Solvable potentials from below for a three-term power-law potential in two dimensions

(a) A particle in two dimensions has H = −∇² + V with V = 4r³ − 4/r + 1/r² (ħ²/2m = 1). E₀ < E₁ < … are its levels among radial states. Bound the first levels from below, each by its own solvable potential, and enclose the spacing E₁ − E₀.
(b) A particle in two dimensions has H = −∇² + V with V = 4r³ − 4/r + 3/r² (ħ²/2m = 1). E₀ < E₁ < … are its levels with angular momentum ℓ = 1. The rest is as in (a).

Bounds are rounded outwards (lower ones down, upper ones up). Percentages and bounds on E₁ − E₀ come from the rounded numbers as printed.

(a) Here ∇²ψ = ψ″ + ψ′/r, with weight r.

By the min–max principle, V ≥ V₀ + C everywhere puts each level at least C above the matching level of V₀. The best V₀ can differ for each n.

Level n = 0. The isotonic potential V₀ = 196r²/25 + 361/(900r²) has levels eₙ = (14/5)(4n + 49/15). Since
  r²(V − V₀ + 4976/675) = 4r⁵ − 196r⁴/25 + 4976r²/675 − 4r + 539/900 = (r − 1/3)²[4r(r − 5/4)² + (362/75)(r − 3043/2896)² + 4589/208512] + 7/1620 ≥ 0
min–max gives E₀ ≥ 686/75 − 4976/675 = 1198/675.

Level n = 1. The Kratzer potential V₀ = 1/r² − 12/r has levels eₙ = −144/(2n + 3)². Since
  r(V − V₀ − 59/5) = 4r⁴ − 59r/5 + 8 = 4(r² − 4/5)² + (32/5)(r − 59/64)² + 3/3200 ≥ 0
min–max gives E₁ ≥ −144/25 + 59/5 = 151/25.

Level n = 2. The isotonic potential V₀ = 1369r²/144 + 9/(16r²) has levels eₙ = (37/12)(4n + 7/2). Since
  r²(V − V₀ + 995/96) = 4r⁵ − 1369r⁴/144 + 995r²/96 − 4r + 7/16 = (r − 3/2)²[4r(r − 1/4)² + (647/144)(r − 255/1294)² + 283/15528] + 1/256 ≥ 0
min–max gives E₂ ≥ 851/24 − 995/96 = 803/32.

Upper bounds. The eigenvalues of H on any two-dimensional subspace, its Ritz values, lie above E₀ and E₁ in turn. Take φ = r³ e^(−5r) and the orthogonal χ = (r − 4/5)φ. Matrix elements are taken as (g, Hh) = ∫(g′h′ + Vgh). Averaging over the normalized φ², ⟨rⁿ⁺¹⟩/⟨rⁿ⟩ = (n + 8)/10, so ⟨1/r²⟩ = 50/21, ⟨1/r⟩ = 10/7, ⟨r⟩ = 4/5, ⟨r²⟩ = 18/25, ⟨r³⟩ = 18/25, ⟨r⁴⟩ = 99/125 and ⟨r⁵⟩ = 594/625. Then
  (φ, Hφ) = ⟨4r³ + 25 − 34/r + 10/r²⟩ = 72/25 + 25 − 340/7 + 500/21 = 1637/525
  (φ, Hχ) = ⟨4r⁴ − 16r³/5 + 25r − 59 + 201/(5r) − 8/r²⟩ = 396/125 − 288/125 + 20 − 59 + 402/7 − 400/21 = 643/2625
  (χ, Hχ) = ⟨4r⁵ − 32r⁴/5 + 64r³/25 + 25r² − 84r + 477/5 − 1064/(25r) + 32/(5r²)⟩ = 2376/625 − 3168/625 + 1152/625 + 18 − 336/5 + 477/5 − 304/5 + 320/21 = 3187/2625
  ‖χ‖² = ⟨r² − 8r/5 + 16/25⟩ = 18/25 − 32/25 + 16/25 = 2/25
The Ritz values solve (E − 1637/525)(E − 3187/210) = 413449/551250, so E₀ ≤ 6403/700 − √((12661/2100)² + 413449/551250) < 3.06 and E₁ ≤ 6403/700 + √((12661/2100)² + 413449/551250) < 15.24.

So 1.77 ≤ E₀ ≤ 3.06 and 6.04 ≤ E₁ ≤ 15.24, which gives 2.98 ≤ E₁ − E₀ ≤ 13.47. Numerically (not certified) the levels are 2.279, 13.822 and 26.347, so the lower bounds 1.77, 6.04 and 25.09 miss by 4.4%, 67% and 11% of the first spacing.

(b) Writing ψ = re^(iθ)f(r) makes f a radial function in 4 dimensions, with ∇²f = f″ + 3f′/r and weight r³.

Level n = 0. The Kratzer potential V₀ = 3/r² − 15/r has levels eₙ = −225/(2n + 5)². Since
  r(V − V₀ − 374/25) = 4r⁴ − 374r/25 + 11 = 4(r² − 1)² + 8(r − 187/200)² + 31/5000 ≥ 0
min–max gives E₀ ≥ −9 + 374/25 = 149/25.

Level n = 1. The isotonic potential V₀ = 9r² + 1584/(625r²) has levels eₙ = 3(4n + 144/25). Since
  r²(V − V₀ + 93/10) = 4r⁵ − 9r⁴ + 93r²/10 − 4r + 291/625 = (r − 7/5)²[(r − 1/5)²(4r + 127/245) + (804/245)(r − 50/201)²] + (121/2010)(r − 184/275)² ≥ 0
min–max gives E₁ ≥ 732/25 − 93/10 = 999/50.

Level n = 2. The isotonic potential V₀ = 961r²/100 + 261/(100r²) has levels eₙ = (31/10)(4n + 29/5). Since
  r²(V − V₀ + 54/5) = 4r⁵ − 961r⁴/100 + 54r²/5 − 4r + 39/100 = (r − 1/5)²[4r(r − 3/2)² + (399/100)(r − 3091/1995)² + 42836/249375] + 31r²/1250 + 108r/3125 ≥ 0
min–max gives E₂ ≥ 2139/50 − 54/5 = 1599/50.

Upper bounds. Take φ = r⁴ e^(−6r) and the orthogonal χ = (r − 1)φ. Averaging over the normalized φ², ⟨rⁿ⁺¹⟩/⟨rⁿ⟩ = (n + 12)/12, so ⟨1/r²⟩ = 72/55, ⟨1/r⟩ = 12/11, ⟨r⟩ = 1, ⟨r²⟩ = 13/12, ⟨r³⟩ = 91/72, ⟨r⁴⟩ = 455/288 and ⟨r⁵⟩ = 455/216. Then
  (φ, Hφ) = ⟨4r³ + 36 − 52/r + 19/r²⟩ = 91/18 + 36 − 624/11 + 1368/55 = 9109/990
  (φ, Hχ) = ⟨4r⁴ − 4r³ + 36r − 94 + 75/r − 19/r²⟩ = 455/72 − 91/18 + 36 − 94 + 900/11 − 1368/55 = 829/3960
  (χ, Hχ) = ⟨4r⁵ − 8r⁴ + 4r³ + 36r² − 136r + 180 − 98/r + 19/r²⟩ = 455/54 − 455/36 + 91/18 + 39 − 136 + 180 − 1176/11 + 1368/55 = 10729/5940
  ‖χ‖² = ⟨r² − 2r + 1⟩ = 13/12 − 2 + 1 = 1/12
The Ritz values solve (E − 9109/990)(E − 10729/495) = 687241/1306800, so E₀ ≤ 10189/660 − √((12349/1980)² + 687241/1306800) < 9.16 and E₁ ≤ 10189/660 + √((12349/1980)² + 687241/1306800) < 21.72.

So 5.96 ≤ E₀ ≤ 9.16 and 19.98 ≤ E₁ ≤ 21.72, which gives 10.82 ≤ E₁ − E₀ ≤ 15.76. Numerically (not certified) the levels are 8.864, 20.787 and 33.628, so the lower bounds 5.96, 19.98 and 31.98 miss by 24%, 6.8% and 14% of the first spacing.